A lower bound worked in full for pentazole (N₅H), (4e, 4o)

The model geometry is planar C2v, with these bond lengths in Å: N1–N2, N1–N5 1.32; N2–N3, N4–N5 1.27; N3–N4 1.32; N1–H 1.01. Angle: N5–N1–N2 110°. H is the Coulomb Hamiltonian of 4 electrons in the 4 natural orbitals of a ¹A₁ CASSCF/cc-pVDZ solution, with 16 inner orbitals (9 a₁, 1 b₁, 6 b₂) kept full.

Orbitals (C2v labels; main atomic weights):
1 (b₁): π(N3–N4); N3/N4 2p 82%, N2/N5 2p 13%
2 (a₂): π(N2–N3, N4–N5); N2/N5 2p 71%, N3/N4 2p 28%
3 (b₁): π*(N–N); N2/N5 2p 61%, N1 2p 19%
4 (a₂): π*(N–N); N3/N4 2p 72%, N2/N5 2p 28%

With E_pq = Σ_σ a†_pσ a_qσ, and leaving out the constant energy of the nuclei and inner orbitals, H = Σ h_pq E_pq + ½ Σ (pq|rs)(E_pq E_rs − δ_qr E_ps). The integrals below, rounded to whole millihartrees (mEh), define this finite model, whose lower bounds say nothing about the continuum. Those not related to them by permutation symmetry are zero.
h₁₁ = −1692, h₂₂ = −1542, h₃₃ = −1194, h₄₄ = −1273, h₁₃ = −100, h₂₄ = −68
(11|11) = 460, (22|22) = 409, (33|33) = 422, (44|44) = 480, (11|22) = 372, (11|33) = 359, (11|44) = 458, (22|33) = 404, (22|44) = 392, (33|44) = 382
(12|12) = 86, (13|13) = 67, (14|14) = 106, (23|23) = 106, (24|24) = 89, (34|34) = 100
(11|13) = 72, (11|24) = 77, (12|14) = 65, (12|23) = −48, (12|34) = 87, (13|22) = −14, (13|24) = 72, (13|33) = −28, (13|44) = 64, (14|23) = 30, (14|34) = 56, (22|24) = −23, (23|34) = −65, (24|33) = −37, (24|44) = 66

Enclose its lowest singlet energy E by a trial state and a certificate short enough to check.

Energy bounds are rounded outwards (lower ones down, upper ones up), and floors on eigenvalues and the certificate's constant are rounded down. Gaps come from the printed energies.

The determinant Φ with occupations |2200⟩ has E₀ = 2h₁₁ + 2h₂₂ + (11|11) + (22|22) + 4(11|22) − 2(12|12) = −4283. These orthogonal functions have its spin:
E₃₂²Φ/2, with coupling to Φ (23|23) = 106, lies −2h₂₂ + 2h₃₃ − (22|22) + (33|33) − 4(11|22) + 4(11|33) + 2(12|12) − 2(13|13) = 695 above it
E₃₁E₄₂Φ, with squared norm 4 and coupling to Φ 4(13|24) − 2(14|23) = 228
E₄₁²Φ/2, with coupling to Φ (14|14) = 106
E₄₂²Φ/2, with coupling to Φ (24|24) = 89
E₃₁²E₄₂²Φ/4, with coupling to Φ 0
On Φ and these, H − E₀ has the lower triangle [0; 106, 695; 228, −234, 3624; 106, 0, −234, 932; 89, 100, 114, 86, 913; 0, 106, 228, 106, 67, 1579]. The coefficients 1, −0.16, −0.08, −0.12, −0.06, 0.03 give E ≤ −4283 − 56.7525/1.0701 ≤ −4336.03. Full CI, which is numerically exact, gives E ≤ −4346.331, so the correlation energy E₀ − E is 63.331 mEh.

On 4 electrons, H is a sum over pairs of K = (h + h′)/3 + v, where h and h′ act on the pair's two electrons and v is their repulsion. A singlet has on average 3 singlet and 3 triplet pairs. Each costs at least K's lowest eigenvalue for its spin (the D condition). The normalized pair 11 has 2×(−1692)/3 + 460 = −668.0, and 12 has (−1692 − 1542)/3 + 372 ± 86. Here are K's blocks, as rounded lower triangles, each with a floor on its eigenvalues that was proved by exact elimination.
Singlet 11, 13, 22, 24, 33, 44: [−668.0; 54.7, −536.0; 86.0, −67.9, −619.0; 91.9, 117.0, −64.6, −457.3; 67.0, −86.7, 106.0, −91.9, −374.0; 106.0, 79.2, 89.0, 61.3, 100.0, −368.7] ≥ −784.6
Singlet 12, 14, 23, 34: [−620.0; 119.3, −424.3; −95.3, 159.0, −402.0; 102.0, 86.7, −124.7, −340.3] ≥ −751.7
Triplet 12, 14, 23, 34: [−792.0; −10.7, −636.3; −0.7, 15.0, −614.0; 42.0, −25.3, −5.3, −540.3] ≥ −799.1
Triplet 13, 24: [−670.0; 57.0, −635.3] ≥ −712.3
So E ≥ −3×784.6 − 3×799.1 = −4751.1, a gap of 639% of the correlation energy.

Holes give the Q condition. The full shell has the Fock elements F₁₁ = −1692 + 460 + 2×372 − 86 + 2×359 − 67 + 2×458 − 106 = 887, F₂₂ = −1542 + 409 + 2×372 − 86 + 2×404 − 106 + 2×392 − 89 = 922, F₃₃ = −1194 + 422 + 2×359 − 67 + 2×404 − 106 + 2×382 − 100 = 1245, F₄₄ = −1273 + 480 + 2×458 − 106 + 2×392 − 89 + 2×382 − 100 = 1376, F₁₃ = 36 and F₂₄ = 55, and the energy tr(h + F) = −1271. Its 4 holes have −F for h and the same repulsion, and form 3 singlet and 3 triplet pairs.
Singlet 11, 13, 22, 24, 33, 44: [−131.3; 84.9, −284.7; 86.0, −67.9, −205.7; 91.9, 117.0, −58.5, −285.0; 67.0, −56.6, 106.0, −91.9, −408.0; 106.0, 79.2, 89.0, 67.4, 100.0, −437.3] ≥ −580.2
Singlet 12, 14, 23, 34: [−145.0; 123.7, −190.3; −74.0, 159.0, −212.3; 102.0, 108.0, −120.3, −391.7] ≥ −539.7
Triplet 12, 14, 23, 34: [−317.0; −6.3, −402.3; −22.0, 15.0, −424.3; 42.0, −4.0, −9.7, −591.7] ≥ −598.3
Triplet 13, 24: [−418.7; 57.0, −463.0] ≥ −502.1
So E ≥ −1271 − 3×580.2 − 3×598.3 = −4806.5, a gap of 727%.

Subtracting squares first does better. Let γ_pq = ⟨E_pq⟩ and Γ_pq,rs = Σ_στ ⟨a†_pσ a†_qτ a_sτ a_rσ⟩ = Γ_qp,sr = Γ_rs,pq in a real state, so that ⟨H⟩ = Σ h_pq γ_pq + ½ Σ (pr|qs) Γ_pq,rs. ‖B‖² is ⟨B†B⟩ summed over any spin components, P†_pq = a†_p↑a†_q↓ + a†_q↑a†_p↓ (one term if p = q), and σ_pq = a†_p σ a_q with Pauli's matrices.
s₁ = ‖P†₂₂ + 0.91P†₁₁ + 0.23P†₄₄ + 0.22P†₃₃‖² = 1.9294 − 0.8281γ₁₁ − γ₂₂ − 0.0484γ₃₃ − 0.0529γ₄₄ + 0.41405Γ₁₁,₁₁ + 0.5Γ₂₂,₂₂ + 0.0242Γ₃₃,₃₃ + 0.02645Γ₄₄,₄₄ + 0.91Γ₁₁,₂₂ + 0.2002Γ₁₁,₃₃ + 0.2093Γ₁₁,₄₄ + 0.22Γ₂₂,₃₃ + 0.23Γ₂₂,₄₄ + 0.0506Γ₃₃,₄₄
s₂ = ‖P†₁₄ + 0.54P†₁₂ + 0.1P†₃₄‖² = 2.6032 − 1.2916γ₁₁ − 0.2916γ₂₂ − 0.01γ₃₃ − 1.01γ₄₄ − 0.2γ₁₃ − 1.08γ₂₄ + 0.2916Γ₁₂,₁₂ + 0.2916Γ₁₂,₂₁ + Γ₁₄,₁₄ + Γ₁₄,₄₁ + 0.01Γ₃₄,₃₄ + 0.01Γ₃₄,₄₃ + 1.08Γ₁₂,₁₄ + 0.108Γ₁₂,₃₄ + 1.08Γ₁₂,₄₁ + 0.108Γ₁₂,₄₃ + 0.2Γ₁₄,₃₄ + 0.2Γ₁₄,₄₃
s₃ = ‖E₃₄ + 0.88E₂₁ − 0.24E₂₃ + 0.23E₁₄‖² = 0.7744γ₁₁ + 0.0576γ₃₃ + 1.0529γ₄₄ − 0.4224γ₁₃ + 0.7744Γ₁₂,₂₁ + 0.0529Γ₁₄,₄₁ + 0.0576Γ₂₃,₃₂ + Γ₃₄,₄₃ + 0.4048Γ₁₁,₂₄ − 0.4224Γ₁₂,₂₃ + 1.76Γ₁₃,₂₄ − 0.1104Γ₁₃,₄₂ + 0.46Γ₁₄,₄₃ − 0.48Γ₂₄,₃₃
s₄ = ‖P†₁₁ − 0.78P†₂₂ + 0.69P†₂₄ + 0.68P†₁₃‖² = 3.4854 − 1.4624γ₁₁ − 1.0845γ₂₂ − 0.4624γ₃₃ − 0.4761γ₄₄ − 1.36γ₁₃ + 1.0764γ₂₄ + 0.5Γ₁₁,₁₁ + 0.4624Γ₁₃,₁₃ + 0.4624Γ₁₃,₃₁ + 0.3042Γ₂₂,₂₂ + 0.4761Γ₂₄,₂₄ + 0.4761Γ₂₄,₄₂ + 1.36Γ₁₁,₁₃ − 0.78Γ₁₁,₂₂ + 1.38Γ₁₁,₂₄ − 1.0608Γ₁₃,₂₂ + 0.9384Γ₁₃,₂₄ + 0.9384Γ₁₃,₄₂ − 1.0764Γ₂₂,₂₄
s₅ = ‖P†₁₂ − 0.48P†₂₃ + 0.15P†₃₄‖² = 2.5058 − γ₁₁ − 1.2304γ₂₂ − 0.2529γ₃₃ − 0.0225γ₄₄ + 0.96γ₁₃ + 0.144γ₂₄ + Γ₁₂,₁₂ + Γ₁₂,₂₁ + 0.2304Γ₂₃,₂₃ + 0.2304Γ₂₃,₃₂ + 0.0225Γ₃₄,₃₄ + 0.0225Γ₃₄,₄₃ − 0.96Γ₁₂,₂₃ − 0.96Γ₁₂,₃₂ + 0.3Γ₁₂,₃₄ + 0.3Γ₁₂,₄₃ − 0.144Γ₂₃,₃₄ − 0.144Γ₂₃,₄₃
s₆ = ‖E₂₄ + 0.53E₁₃ + 0.25E₃₁ + 0.22E₄₂‖² = 0.0625γ₁₁ + 0.0484γ₂₂ + 0.2809γ₃₃ + γ₄₄ + 0.3434Γ₁₃,₃₁ + 1.0484Γ₂₄,₄₂ + 0.265Γ₁₁,₃₃ + 0.7332Γ₁₂,₃₄ + 1.17Γ₁₄,₃₂ + 0.44Γ₂₂,₄₄
s₇ = ‖σ₁₄ + 0.6σ₂₃ − 0.22σ₃₂ − 0.21σ₄₁‖² = 0.1323γ₁₁ + 0.1452γ₂₂ + 1.08γ₃₃ + 3γ₄₄ − 2.0882Γ₁₄,₁₄ − 1.0441Γ₁₄,₄₁ − 0.8168Γ₂₃,₂₃ − 0.4084Γ₂₃,₃₂ + 1.26Γ₁₁,₄₄ + 1.384Γ₁₂,₃₄ + 0.692Γ₁₂,₄₃ − 2.5848Γ₁₃,₂₄ − 1.2924Γ₁₃,₄₂ + 0.792Γ₂₂,₃₃
s₈ = ‖E₁₄ − 0.96E₂₃ − 0.24E₃₂ + 0.22E₄₁‖² = 0.0484γ₁₁ + 0.0576γ₂₂ + 0.9216γ₃₃ + γ₄₄ + 1.0484Γ₁₄,₄₁ + 0.9792Γ₂₃,₃₂ + 0.44Γ₁₁,₄₄ − 0.9024Γ₁₂,₄₃ − 2.0256Γ₁₃,₄₂ + 0.4608Γ₂₂,₃₃
s₉ = ‖P†₂₂ + 0.82P†₁₁ − 0.55P†₁₃ + 0.48P†₂₄‖² = 2.7382 − 0.9749γ₁₁ − 1.2304γ₂₂ − 0.3025γ₃₃ − 0.2304γ₄₄ + 0.902γ₁₃ − 0.96γ₂₄ + 0.3362Γ₁₁,₁₁ + 0.3025Γ₁₃,₁₃ + 0.3025Γ₁₃,₃₁ + 0.5Γ₂₂,₂₂ + 0.2304Γ₂₄,₂₄ + 0.2304Γ₂₄,₄₂ − 0.902Γ₁₁,₁₃ + 0.82Γ₁₁,₂₂ + 0.7872Γ₁₁,₂₄ − 1.1Γ₁₃,₂₂ − 0.528Γ₁₃,₂₄ − 0.528Γ₁₃,₄₂ + 0.96Γ₂₂,₂₄

In ⟨H⟩ − 135.4s₁ − 108.9s₂ − 34s₃ − 68s₄ − 62.4s₅ − 62s₆ − 24.6s₇ − 21s₈ − 11s₉, these coefficients change:
constant: −1.9294×135.4 − 2.6032×108.9 − 3.4854×68 − 2.5058×62.4 − 2.7382×11 ≥ −968.22
γ₁₁: −1692 + 0.8281×135.4 + 1.2916×108.9 − 0.7744×34 + 1.4624×68 + 62.4 − 0.0625×62 − 0.1323×24.6 − 0.0484×21 + 0.9749×11 ≈ −1301.13
γ₂₂: −1542 + 135.4 + 0.2916×108.9 + 1.0845×68 + 1.2304×62.4 − 0.0484×62 − 0.1452×24.6 − 0.0576×21 + 1.2304×11 ≈ −1218.57
γ₃₃: −1194 + 0.0484×135.4 + 0.01×108.9 − 0.0576×34 + 0.4624×68 + 0.2529×62.4 − 0.2809×62 − 1.08×24.6 − 0.9216×21 + 0.3025×11 ≈ −1201.1
γ₄₄: −1273 + 0.0529×135.4 + 1.01×108.9 − 1.0529×34 + 0.4761×68 + 0.0225×62.4 − 62 − 3×24.6 − 21 + 0.2304×11 ≈ −1312.13
γ₁₃: −200 + 0.2×108.9 + 0.4224×34 + 1.36×68 − 0.96×62.4 − 0.902×11 ≈ −141.2
γ₂₄: −136 + 1.08×108.9 − 1.0764×68 − 0.144×62.4 + 0.96×11 ≈ −90.01
Γ₁₁,₁₁: 230 − 0.41405×135.4 − 0.5×68 − 0.3362×11 ≈ 136.24
Γ₁₂,₁₂: 372 − 0.2916×108.9 − 62.4 ≈ 277.84
Γ₁₂,₂₁: 86 − 0.2916×108.9 − 0.7744×34 − 62.4 ≈ −34.48
Γ₁₃,₁₃: 359 − 0.4624×68 − 0.3025×11 ≈ 324.23
Γ₁₃,₃₁: 67 − 0.4624×68 − 0.3434×62 − 0.3025×11 ≈ 10.94
Γ₁₄,₁₄: 458 − 108.9 + 2.0882×24.6 ≈ 400.47
Γ₁₄,₄₁: 106 − 108.9 − 0.0529×34 + 1.0441×24.6 − 1.0484×21 ≈ −1.03
Γ₂₂,₂₂: 204.5 − 0.5×135.4 − 0.3042×68 − 0.5×11 ≈ 110.61
Γ₂₃,₂₃: 404 − 0.2304×62.4 + 0.8168×24.6 ≈ 409.72
Γ₂₃,₃₂: 106 − 0.0576×34 − 0.2304×62.4 + 0.4084×24.6 − 0.9792×21 ≈ 79.15
Γ₂₄,₂₄: 392 − 0.4761×68 − 0.2304×11 ≈ 357.09
Γ₂₄,₄₂: 89 − 0.4761×68 − 1.0484×62 − 0.2304×11 = −10.91
Γ₃₃,₃₃: 211 − 0.0242×135.4 ≈ 207.72
Γ₃₄,₃₄: 382 − 0.01×108.9 − 0.0225×62.4 ≈ 379.51
Γ₃₄,₄₃: 100 − 0.01×108.9 − 34 − 0.0225×62.4 ≈ 63.51
Γ₄₄,₄₄: 240 − 0.02645×135.4 ≈ 236.42
Γ₁₁,₁₃: 144 − 1.36×68 + 0.902×11 ≈ 61.44
Γ₁₁,₂₂: 86 − 0.91×135.4 + 0.78×68 − 0.82×11 ≈ 6.81
Γ₁₁,₂₄: 130 − 0.4048×34 − 1.38×68 − 0.7872×11 ≈ 13.74
Γ₁₁,₃₃: 67 − 0.2002×135.4 − 0.265×62 ≈ 23.46
Γ₁₁,₄₄: 106 − 0.2093×135.4 − 1.26×24.6 − 0.44×21 ≈ 37.42
Γ₁₂,₁₄: 154 − 1.08×108.9 ≈ 36.39
Γ₁₂,₂₃: −96 + 0.4224×34 + 0.96×62.4 ≈ −21.73
Γ₁₂,₃₂: −28 + 0.96×62.4 ≈ 31.9
Γ₁₂,₃₄: 144 − 0.108×108.9 − 0.3×62.4 − 0.7332×62 − 1.384×24.6 ≈ 34.01
Γ₁₂,₄₁: 130 − 1.08×108.9 ≈ 12.39
Γ₁₂,₄₃: 60 − 0.108×108.9 − 0.3×62.4 − 0.692×24.6 + 0.9024×21 ≈ 31.45
Γ₁₃,₂₂: −96 + 1.0608×68 + 1.1×11 ≈ −11.77
Γ₁₃,₂₄: 174 − 1.76×34 − 0.9384×68 + 2.5848×24.6 + 0.528×11 ≈ 119.74
Γ₁₃,₄₂: 60 + 0.1104×34 − 0.9384×68 + 1.2924×24.6 + 2.0256×21 + 0.528×11 ≈ 80.08
Γ₁₄,₃₂: 144 − 1.17×62 = 71.46
Γ₁₄,₃₄: 128 − 0.2×108.9 = 106.22
Γ₁₄,₄₃: 112 − 0.2×108.9 − 0.46×34 = 74.58
Γ₂₂,₂₄: −46 + 1.0764×68 − 0.96×11 ≈ 16.64
Γ₂₂,₃₃: 106 − 0.22×135.4 − 0.792×24.6 − 0.4608×21 ≈ 47.05
Γ₂₂,₄₄: 89 − 0.23×135.4 − 0.44×62 ≈ 30.58
Γ₂₃,₃₄: −130 + 0.144×62.4 ≈ −121.01
Γ₂₃,₄₃: −74 + 0.144×62.4 ≈ −65.01
Γ₂₄,₃₃: −130 + 0.48×34 = −113.68
Γ₃₃,₄₄: 100 − 0.0506×135.4 ≈ 93.15
Sharing each, unrounded, among its equal moments gives new integrals, and a new K.
Singlet 11, 13, 22, 24, 33, 44: [−594.94; 10.16, −498.91; 6.81, −8.32, −591.15; 9.71, 99.91, −9.45, −497.39; 23.46, −72.88, 47.05, −80.38, −385.29; 37.42, 79.20, 30.58, 72.12, 93.15, −401.92] ≥ −602.37
Singlet 12, 14, 23, 34: [−596.54; 9.39, −471.65; −18.45, 122.73, −317.69; 32.73, 66.87, −108.02, −394.73] ≥ −602.12
Triplet 12, 14, 23, 34: [−527.57; −3.00, −469.59; −3.29, 51.27, −475.99; 1.28, −7.71, −13.00, −521.75] ≥ −528.26
Triplet 13, 24: [−520.79; 19.83, −475.57] ≥ −528.26
So E ≥ −968.22 − 3×602.37 − 3×528.26 = −4360.11, a gap of 22%, and with the short trial state −4360.11 ≤ E ≤ −4336.03.

What each square buys, with the weights optimized afresh each time:
square | E ≥ with those up to it | E ≥ with all but it
s₁ | −4649 | −4495.2
s₂ | −4551 | −4479.7
s₃ | −4528.5 | −4385.8
s₄ | −4483.3 | −4458.7
s₅ | −4419.1 | −4441.6
s₆ | −4388.4 | −4403.6
s₇ | −4376.6 | −4387.0
s₈ | −4367.5 | −4374.4
s₉ | −4358.5 | −4367.5

A semidefinite program over all squares of aa, a†a† and a†a (DQG) certifies −4350.31 (a gap of 6.3%, in 0.04 s). Adding T1 and T2′, the sums of two squares of cubic operators whose three-electron terms cancel, gives −4346.336 (a gap of 0.0079%, in 0.1 s).